Do 4dσ and 4fσ cross in CH⁶⁺?

An electron in ℝ³ has H = −½Δ − 6/r_A − 1/r_B in atomic units, with A and B fixed R apart. In ξ = (r_A+r_B)/R and η = (r_B−r_A)/R, the level 4dσ has axial angular momentum m = 0, one node in ξ and 2 nodes in η, and 4fσ has m = 0, no node in ξ and 3 nodes in η (the names are those of the united atom). Are their energies E(R) ever equal?

Bounds are rounded outwards (lower ones down, upper ones up). The column "apart by at least" and the percentage come from the printed bounds.

4dσ starts from charge 7's 4d as −49/32 − (7/80)R². 2sσ, 3pσ and 4dσ never cross, so at large R they end at −9/2 (n = 2 on A), −2 (n = 3 on A) and −9/8 (n = 4 on A), 4dσ with parabolic numbers n₁ = 1, n₂ = 2. There it is about −9/8 − 1/R − 1/R².
4fσ starts from charge 7's 4f as −49/32 − 0.02917R². 1sσ, 2pσ, 3dσ and 4fσ never cross, so at large R they end at −18 (n = 1 on A), −9/2 (n = 2 on A), −2 (n = 3 on A) and −9/8 (n = 4 on A), 4fσ with parabolic numbers n₁ = 0, n₂ = 3. There it is about −9/8 − 1/R − 3/R².
These series put 4dσ lower at small R and 4fσ lower at large R.

With E = −2p²/R², 2r_Ar_B(H−E) is the sum of X = −∂(ξ²−1)∂ + p²(ξ²−1) − 7Rξ on ξ > 1 and Y = −∂(1−η²)∂ + p²(1−η²) − 5Rη on |η| < 1. 4dσ pairs X's second eigenvalue α with Y's third β, and 4fσ the lowest with the fourth. As α + β grows with p and vanishes at the level, a level is above a trial energy exactly when its α + β > 0 there. On Laguerre and Legendre series, X and Y are diagonal plus a sum of squares. Dropping the squares beyond a cut gives exact floors under α and β, and zeroing the coefficients beyond it gives ceilings.
At R = 1.5 and p = 1.36, 4dσ has α ≤ −8.33 and β ≤ 8.22, so α + β ≤ −0.11; 4fσ has α ≥ −13.4 and β ≥ 13.5, so α + β ≥ 0.1. So 4dσ < −2(1.36/1.5)² < 4fσ.
At R = 2 and p = 1.83, 4dσ has α ≥ −9.3 and β ≥ 9.7, so α + β ≥ 0.4; 4fσ has α ≤ −14.96 and β ≤ 14.72, so α + β ≤ −0.24. So 4fσ < −2(1.83/2)² < 4dσ.
Hence they cross between 1.5 and 2. At 2, cuts at N Laguerre and L Legendre terms give:
N | L | 4fσ | 4dσ | apart by at least | time
3 | 5 | [−1.99, −1.63] | [−1.71, −1.59] | overlap | 10 ms
3 | 7 | [−1.726, −1.715] | [−1.625, −1.607] | 0.09 | 10 ms
4 | 9 | [−1.717, −1.716] | [−1.616, −1.615] | 0.1 | 10 ms

Bisecting [1.5, 2], with cuts that enclose each level to 1/30 of their difference before rounding:
R | 4dσ | 4fσ | lower | N, L (each the larger of the two levels')
1.8 | [−1.640, −1.639] | [−1.674, −1.672] | 4fσ | 4, 8
1.6 | [−1.659, −1.658] | [−1.636, −1.635] | 4dσ | 4, 8
1.7 | [−1.6497, −1.6496] | [−1.6535, −1.6533] | 4fσ | 4, 8
1.65 | [−1.655, −1.654] | [−1.645, −1.644] | 4dσ | 4, 8
1.68 | [−1.6516, −1.6514] | [−1.6497, −1.6496] | 4dσ | 4, 9
1.69 | [−1.65059, −1.65055] | [−1.65147, −1.65146] | 4fσ | 4, 9
1.685 | [−1.65105, −1.65103] | [−1.65054, −1.65053] | 4dσ | 5, 9
A crossing lies in [1.685, 1.69], a range of 0.30%. The product RE falls as R grows, by the virial theorem, so the energy there is between 1.69×(−1.6506)/1.685 ≥ −1.6555 and 1.685×(−1.651)/1.69 ≤ −1.6461, using long cuts for 4dσ's floor at 1.69 and its ceiling at 1.685.

There, uncertified, 4dσ has kinetic energy 1.49, ⟨ξ⟩ = 1.97 and ⟨η⟩ = −0.32 in its eigenfunctions of X and Y, and 4fσ has 1.96, 2.12 and −0.19, so the slopes differ by 0.47/1.69 ≈ 0.28. Both have m = 0, yet the non-crossing rule fails, because α is a further conserved quantity: about −8.75 for 4dσ and −13.9 for 4fσ.

Since RE falls, on a stretch [x, y] the difference 4dσ − 4fσ is at least (y × 4dσ's floor at y − x × 4fσ's ceiling at x)/y:
on [3, 4], (3×1.9 − 4×1.41)/4 ≥ 0.0150;
on [2.55, 3], (2.55×1.83 − 3×1.49)/3 ≥ 0.0655;
on [2.3, 2.55], (2.3×1.78 − 2.55×1.55)/2.55 ≥ 0.0554;
on [2.14, 2.3], (2.14×1.74 − 2.3×1.58)/2.3 ≥ 0.0389;
on [2.03, 2.14], (2.03×1.72 − 2.14×1.6)/2.14 ≥ 0.0315;
on [2, 2.03], (2×1.71 − 2.03×1.62)/2.03 ≥ 0.0647.
That excludes a crossing from 2 to 4.